Combining N-representability conditions on a budget: 8 electrons in 7 orbitals of cyanoacetylene with its C3–N bond stretched to 1.70 Å

Cyanoacetylene (C₃HN, SMILES C#CC#N, with its heavy atoms numbered from the left), with its C3–N bond stretched from 1.15 to 1.70 Å. It lies along z. Bond lengths in Å: C1–C2 1.20. We keep 8 electrons in 7 delocalized RHF/6-31G* orbitals, named by their main parts, and freeze the other 18. Filled in the mean field: 1 = σ(C3–N), 2 = πy(C1–C2), 3 = πx(C3–N), 4 = πy(C3–N). Empty: 5 = πy*(C3–N) − πy*(C1–C2), 6 = πx*(C3–N), 7 = πy*(C3–N) + πy*(C1–C2).

H = Σ h_pq E_pq + ½ Σ (pq|rs)(E_pq E_rs − δ_qr E_ps), where E_pq = a_p†a_q + b_p†b_q, and a and b annihilate up and down electrons. Our bounds are for this finite model, defined by these rounded integrals, with h_pq = h_qp, (pq|rs) = (qp|rs) = (rs|pq) and all others zero. Repulsion integrals under 8 were replaced by their mean field. All energies are in millihartree.
h11 = −3506, h22 = −2328, h33 = −2896, h44 = −2746, h55 = −2568, h66 = −2799, h77 = −1978, h24 = −321, h25 = −218, h27 = 42, h36 = 60, h45 = 231, h47 = −127, h57 = −438
(11|11) = 630, (11|22) = 260, (11|33) = 450, (11|44) = 411, (11|55) = 394, (11|66) = 481, (11|77) = 298, (22|22) = 417, (22|33) = 226, (22|44) = 252, (22|55) = 306, (22|66) = 281, (22|77) = 422, (33|33) = 454, (33|44) = 391, (33|55) = 351, (33|66) = 430, (33|77) = 246, (44|44) = 403, (44|55) = 361, (44|66) = 371, (44|77) = 269, (55|55) = 374, (55|66) = 378, (55|77) = 330, (66|66) = 485, (66|77) = 311, (77|77) = 448
(12|12) = 10, (13|13) = 42, (14|14) = 34, (15|15) = 23, (16|16) = 39, (17|17) = 18, (24|24) = 64, (25|25) = 66, (27|27) = 88, (34|34) = 16, (35|35) = 11, (36|36) = 149, (45|45) = 129, (46|46) = 11, (47|47) = 44, (56|56) = 14, (57|57) = 100
(11|24) = 94, (11|25) = 64, (11|27) = 14, (11|36) = 24, (11|45) = −28, (11|47) = 51, (11|57) = 126, (22|24) = −59, (22|25) = 11, (22|27) = −43, (22|36) = 55, (22|45) = 68, (22|47) = 21, (22|57) = −53, (33|24) = 75, (33|25) = 23, (33|36) = −71, (33|45) = −88, (33|57) = 89, (44|24) = 59, (44|36) = −61, (44|45) = −89, (44|57) = 69, (55|24) = 34, (55|25) = 21, (55|27) = 12, (55|45) = −16, (55|47) = 12, (55|57) = 49, (66|24) = 67, (66|25) = 60, (66|36) = 23, (66|45) = −23, (66|47) = 41, (66|57) = 97, (77|24) = −49, (77|25) = 19, (77|27) = −40, (77|36) = 62, (77|45) = 71, (77|47) = 27, (77|57) = −44
(12|14) = 17, (12|15) = 11, (12|17) = 11, (13|16) = 25, (14|15) = 14, (14|17) = 18, (15|17) = 19, (24|25) = 33, (24|36) = −17, (24|45) = −44, (24|47) = 16, (24|57) = 74, (25|27) = −30, (25|36) = 46, (25|45) = 23, (25|47) = 50, (25|57) = 51, (27|36) = 8, (27|45) = 24, (27|47) = −23, (34|56) = 12, (35|46) = 11, (36|45) = 108, (36|47) = 48, (45|47) = 33, (45|57) = −37, (47|57) = 33, (56|67) = 8

What is the best lower bound on the energy E of the lowest singlet that we can find, if the conditions that we add to P, Q and G may cost 5000 in all? The variational 2-RDM (two-electron reduced density matrix) lower bound, or bootstrap, is a semidefinite program. Its unknowns are the one- and two-body moments (expectation values), and it minimizes ⟨H⟩ under conditions that the true state meets. The moments that it finds, the minimizer, need not be those of any state. They can be taken real, and averaged over spin rotations and the changes of orbitals' signs that leave H unchanged. We start with the sum rules ⟨N⟩ = 8, ⟨E_pq N⟩ = 8⟨E_pq⟩ and ⟨S²⟩ = 0, and with ⟨O†O⟩ ≥ 0 for every O that removes two electrons (the P condition), adds two (Q) or moves one (G).

For orbital 1, say, α1 = a1†a1, β1 = b1†b1, α1′ = 1 − α1, n1 = E11, m1 = 2 − n1, S1 is its spin, and z1, s1 and d1 project on zero, single and double occupation. A configuration lists the number of electrons in each orbital. The upper bound comes from a truncated configuration-interaction (CI) trial state, here multireference CISD (up to two electrons moved from 2222000, 2220200 or 2211110), at −13572.331. Its main configurations, with their weights rounded down, are 2222000 80.9%, 2220200 6.3%, 2211110 3.4%, 2202020 2.9%, 2121101 1.8%, 2022002 0.68%. We build several such states with the help of full CI, which is affordable here, and pick one with a small error. Full CI also guides the search, by showing how much is left to gain. Numbers are computed in floating point unless they are called proved. Proved bounds are rounded outwards. Unproved energies and gains can be off by 1 in their last digit, as we round them so that they add up. Working uses the printed numbers, an expectation value given without working uses the unrounded moments, and a 0 may be a small number rounded.

P, Q and G give −13591.006, which leaves a gap of 18.675. We show a few of the moments, rounded, in units of 10⁻³. We mostly pick ones that differ a lot from the trial state's, or that a test below depends on.
moment | meaning | trial state | minimizer
d6 | πx*(C3–N) doubly occupied | 37 | 62
m3 | holes in πx(C3–N) | 122 | 179
n6 | electrons in πx*(C3–N) | 123 | 174
m2n5 | holes in πy(C1–C2) times electrons in orbital 5 | 52 | 85
m3n6 | holes in πx(C3–N) times electrons in πx*(C3–N) | 194 | 299
S5·S6 | spin correlation of orbital 5 and πx*(C3–N) | −17 | −32
E63E54 | electrons from πx(C3–N) to πx*(C3–N) and from πy(C3–N) to orbital 5 | −318 | −387
Against the trial state, the minimizer changes the terms of H that move no electrons by +28.64. Among the others, it saves most on moving two electrons from πx(C3–N) and πy(C3–N) to orbital 5 and πx*(C3–N) (−15.61), then a pair from πx(C3–N) to πx*(C3–N) (−13.04), then a pair from πy(C1–C2) to orbital 7 (−5.50).
With K = n5 + n6 + n7 electrons excited, ⟨K(K − 1)⟩/⟨K⟩ would be 1 for double excitations alone. It is 1.18 in the trial state and 1.55 in the minimizer, whose excitations come in larger bunches.

Erdahl's T1 condition is ⟨O†O + OO†⟩ ≥ 0 for any sum O of products of three annihilators. The three-body terms cancel. T2 is like T1, but for products of a creator followed by two annihilators. The negative eigenvalues of the whole T1 matrix, over spin orbitals, add up to −423 in those units, with most weight on products of the orbitals 346 (12%), 257 (11%), 345 (6%) and 356 (6%). Those of T2 add up to −2163, led by 5†36 (4%), 6†36 (3%), 3†36 (3%) and 6†56 (3%).

To find the numbered tests, we scan thousands of simple inequalities at the minimizer, and pick a few that it breaks, favouring short ones with a large estimated gain.

(1) The spin of πx*(C3–N) can't pair fully with πx(C3–N) and orbital 5 at once. They have spin j ≤ 1, and its product with a spin ½ is at least −(j + 1)/2. So S6·(S3 + S5) ≥ −s6.
⟨s6 + S3·S6 + S5·S6⟩ = 51 + (−32) + (−32) = −13, which is impossible. The trial state gives 3.4.

(2) X = α5 + α7 − α2′ takes integer values, so X(X − 1) ≥ 0.
⟨½X(X − 1)⟩ = ⟨α2′ − α2′α5 − α2′α7 + α5α7⟩ = 34 − 26 − 20 + 6 = −6, which is impossible. The trial state gives 0.1.

(3) W = 2 S3·S6 + S5·S6 vanishes unless πx*(C3–N) has an unpaired electron. If only orbital 3 has one too, W ≥ −3/2, and if only 5 has, W ≥ −¾. If both have, W is ¾ in the quartet and −¾ ± ½√3 in the doublets. So, rounding down, W ≥ −(13/8) s6.
⟨(13/8) s6 + 2 S3·S6 + S5·S6⟩ = (13/8)(51) + 2(−32) + (−32) ≈ −13.1, which is impossible. The trial state gives 6.

(4) X = α3′ + α4′ − α6 takes integer values, so X(X − 1) ≥ 0.
⟨½X(X − 1)⟩ = ⟨α6 + α3′α4′ − α3′α6 − α4′α6⟩ = 87 + 13 − 85 − 20 = −5, which is impossible. The trial state gives 0.7.

T2′ extends T2 by letting each of its two squares add its own single annihilators, on any of the same orbitals, to O. Braces limit O to some orbitals. Three sets in braces give the orbitals for each of O's three factors. Doublet or quartet limits O to that spin. We can ask that a few orbitals have a positive reduced density matrix, with only the electron numbers and spins that the other orbitals can complete. Its higher moments are new unknowns, shared with any other condition on those orbitals.
A condition's cost is its number of Lagrange multipliers: one for an equation or inequality, and r(r + 1)/2 for each spin block with r rows, which makes 3724 for P, Q and G. Its least eigenvalue is that of its matrix at the current minimizer, in the moments' units, with a row for each distinct product of operators. Its gain is the rise in the bound when we add it and solve again. A density matrix has a row for each allowed state. Higher moments are chosen to make the least eigenvalue as large as possible, even where kept conditions share them.
These are the candidates, each tried on its own. Some come from the tests. The others are of types drawn at random, with any orbitals picked from many choices for a large estimated gain, at this minimizer or at the one with another candidate added.
condition | cost | least eigenvalue | gain
(a) (2) for every choice of orbitals | 35 | – | 0.782
(b) density matrix of {3,5,6} | 105 | −1.0 | 0.702
(c) quartet T2 on {3,4,5,6,7}†{2,4,5,6}{3,4,5,6} | 1275 | −17 | 2.679
(d) T2′ on {2,4,5,7}†{2,7}{2,4,5} | 1588 | −7.2 | 2.330
(e) T2′ on {3,4,6,7}†{4,6}{3,5,6} | 1695 | −18 | 1.608
(f) T1 on {3,5,6}{2,4,5,6}{3,4,5,6,7} | 1730 | −19 | 3.739
(g) T1 on {1,2,3,4,5,7} | 2695 | −11 | 3.348
(h) T2 on {2,3,4,5,6}†{3,4,6}{3,5,6} | 2950 | −18 | 2.534

Do the gains add? We try some pairs.
conditions | cost | sum of their gains | gain together
(a) and (c) | 1310 | 3.461 | 2.805
(b) and (d) | 1693 | 3.032 | 2.777
(b) and (e) | 1800 | 2.310 | 1.857
(b) and (f) | 1835 | 4.441 | 3.800
(b) and (g) | 2800 | 4.050 | 3.600
(b) and (h) | 3055 | 3.236 | 2.534
(c) and (e) | 2970 | 4.287 | 2.733
(d) and (f) | 3318 | 6.069 | 4.661
(e) and (f) | 3425 | 5.347 | 3.833
(f) and (g) | 4425 | 7.087 | 5.546
(f) and (h) | 4680 | 6.273 | 4.134
(g) and (h) | 5645 | 5.882 | 5.228
Of these pairs, (f) and (h) overlap most, by 2.139. No pair gains much more than its parts.

These are all the combinations that fit the budget and leave no room for another candidate.
conditions | cost | sum of their gains | gain together
(a), (b), (c), (d) and (e) | 4698 | 8.101 | 4.285
(a), (b), (c), (d) and (f) | 4733 | 10.232 | 4.895
(a), (b), (c), (e) and (f) | 4840 | 9.510 | 4.043
(a), (b), (c) and (g) | 4110 | 7.511 | 5.024
(a), (b), (c) and (h) | 4365 | 6.697 | 3.089
(a), (b), (d) and (g) | 4423 | 7.162 | 3.820
(a), (b), (d) and (h) | 4678 | 6.348 | 4.417
(a), (b), (e) and (g) | 4530 | 6.440 | 4.658
(a), (b), (e) and (h) | 4785 | 5.626 | 2.789
(a), (b), (f) and (g) | 4565 | 8.571 | 5.560
(a), (b), (f) and (h) | 4820 | 7.757 | 4.165
We keep (a), (b), (f) and (g). Adding up the separate gains would have chosen (a), (b), (c), (d) and (f), and lost 0.665.

The gap is now 13.115. What is still wrong with the minimizer? The unit is now 10⁻⁴.
moment | meaning | trial state | minimizer
m3 | holes in πx(C3–N) | 1224 | 1675
n6 | electrons in πx*(C3–N) | 1232 | 1678
z1 | σ(C3–N) empty | 11 | 27
S1·S6 | spin correlation of σ(C3–N) and πx*(C3–N) | 0 | 7
E63E54 | electrons from πx(C3–N) to πx*(C3–N) and from πy(C3–N) to orbital 5 | −3179 | −3881
Against the trial state, the minimizer changes the terms of H that move no electrons by +23.97. Among the others, it saves most on moving two electrons from πx(C3–N) and πy(C3–N) to orbital 5 and πx*(C3–N) (−14.81), then a pair from πx(C3–N) to πx*(C3–N) (−8.93).

The negative eigenvalues of T1 add up to −197, led by 167 (16%), 366 (10%), 156 (6%) and 356 (5%). Those of T2 add up to −2611, led by 6†36 (6%), 3†36 (5%), 4†45 (3%) and 4†36 (3%).

(5) The spin of πx*(C3–N) can couple to σ(C3–N) only while that holds one electron, and S1·S6 is −¾ in a singlet and ¼ in a triplet. So S1·S6 ≤ ¼ s1.
⟨¼ s1 − S1·S6⟩ = ¼(1) − 7 = −6.75, which is impossible. The trial state gives 0.

Leaving out each addition in turn would lose 0.000, 0.014, 1.959 and 1.685. So (2) for every choice of orbitals could now be dropped. For comparison, P, Q and G would leave 12.592 with all of T1 at a cost of 6958, or 6.441 with all of T2′ at a cost of 74781.

For the conditions that we kept, the Lagrange multipliers write H as a constant plus terms with nonnegative expectation values (a sum-of-squares certificate, too long to print). Rounding them and the trial state, checking in exact arithmetic and rounding the result outwards proves −13585.447 ≤ E ≤ −13572.331.
Evaluating the certificate in the trial state shows where the remaining gap is, rounded so as to add up: 0.502 in P, 1.239 in Q, 9.707 in G, 0.048 in the density matrix of {3,5,6}, 1.005 in T1 on {3,5,6}{2,4,5,6}{3,4,5,6,7} and 0.614 in T1 on {1,2,3,4,5,7}. The other condition has under 0.001. Full CI gives −13574.069, so 1.738 of the gap is the trial state's own error.